Glauber dynamics of the Ising antiferromagnet in a field on the cubic lattice

Every site of the cubic lattice (each site has 6 neighbours) has a spin + or −. A configuration's weight has a factor 3/4 per bond with equal spins and 5 per +. At rate 1 each site is redrawn given the rest. Bound the generator's least nonzero decay rate Δ, for all large periodic systems whose sides are multiples of 6 cells.

All bounds and ranges are rounded outwards (lower limits down, upper ones up). The percentage width comes from the printed bounds.

Dobrushin's bound. A one-site difference between two coupled copies heals at rate 1. It spreads to a neighbour no faster than its influence, the total variation by which it changes that neighbour's law. So Δ ≥ 1 − Σ influence. Throughout, outside neighbours are treated as independent, even if shared or adjacent, which only adds cases. A site's law, as one neighbour (the partner) changes, with one row for each value of its odds:
other neighbours | odds +:− without the partner | P(+) if the partner is +, − | influence (decimals rounded up)
+++++ | 1215:1024 | 3645/7741, 405/661 | 0.1419
++++− | 135:64 | 405/661, 45/61 | 0.1250
+++−− | 15:4 | 45/61, 5/6 | 35/366
++−−− | 20:3 | 5/6, 80/89 | 35/534
+−−−− | 320:27 | 80/89, 1280/1361 | 0.0417
−−−−− | 5120:243 | 1280/1361, 20480/21209 | 0.0252
With the largest influences rounded up, 1 − (6·0.1419) gives Δ ≥ 0.1486.

Pairs. Minus the generator is a sum H of projectors hₓ = 1 − (conditional average over site x), which commute unless adjacent, so H² ≥ H + Σ{h,h′} over bonds. Also {h,h′} ≥ −c(h + h′), with c the two sites' maximal correlation given the rest. The largest distinct values:
their odds without each other | joint weights | c²
1215:1024, 1215:1024 | [[1476225,1658880], [1658880,1048576]] | 0.02012
So the largest c equals the largest influence, and this gains nothing on Dobrushin.

The coefficient of h may depend on the other sites, which h leaves alone. An exact check shows {h,h′} + ah + a′h′ ≥ 0 with these a, listed by the site's odds without its partner, for partner +, −:
1215:1024 → 0.114, 0.177; 5120:243 → 0.022, 0.113; 135:64 → 0.101, 0.183; 320:27 → 0.036, 0.132; 15:4 → 0.079, 0.172; 20:3 → 0.056, 0.152
Over its bonds, a site's a add up to 6·0.114 = 0.684 amid ++++++; 0.177 + 5·0.101 = 0.682 amid +++++−; 2·0.183 + 4·0.079 = 0.682 amid ++++−−; 3·0.172 + 3·0.056 = 0.684 amid +++−−−; 2·0.036 + 4·0.152 = 0.68 amid ++−−−−; 0.022 + 5·0.132 = 0.682 amid +−−−−−; 6·0.113 = 0.678 amid −−−−−−. The largest possible sum is 0.684, so Δ ≥ 0.316.

Clusters. A semidefinite program shares the products in H² among the bonds and the connected sets of k sites, so that each set's Σb{h,h′} + Σah is ≥ 0 for every boundary. Then Δ ≥ 1 − Σa, summed over the sets that contain a site.
k | shapes | boundary cases | Δ ≥ (each a constant) | Δ ≥ (each a depends on the neighbours) | unknowns in the latter | seconds
2 | 1 | 21 | 0.1489 | 0.321 | 12 | 0.02
3 | 1 | 126 | 0.173 | 0.330 | 41 | 0.1
4 | 3 | 830 | 0.208 | 0.334 | 95 | 6
Without the positive products of non-neighbours, k = 4 gives 0.329.

Upper bound. Δ ≤ ⟨H²⟩/⟨H⟩ for any test function. Take Σεₓuₓ, with u = 1, −1 on +, − and ε alternating in sign. With dₓ = hₓuₓ, the ratio is 1 + 2Σ_bonds Re(ε*ε′)⟨dd′⟩/Σ_sites |ε|²⟨d²⟩. Each average lies between its extremes over all boundary conditions of a surrounding patch:
patch | ⟨d²⟩ | ⟨dd′⟩ | Δ ≤
12 sites (0.02 s) | 0.582 to 0.96 | 0.057 to 0.126 | 0.644
14 sites (0.04 s) | 0.589 to 0.948 | 0.058 to 0.124 | 0.633
20 sites (0.7 s) | 0.608 to 0.9 | 0.06 to 0.117 | 0.600
Per cell, the last is 1 + (−6·0.06)/(0.9). So 0.334 ≤ Δ ≤ 0.600, a width of 44% of the upper bound.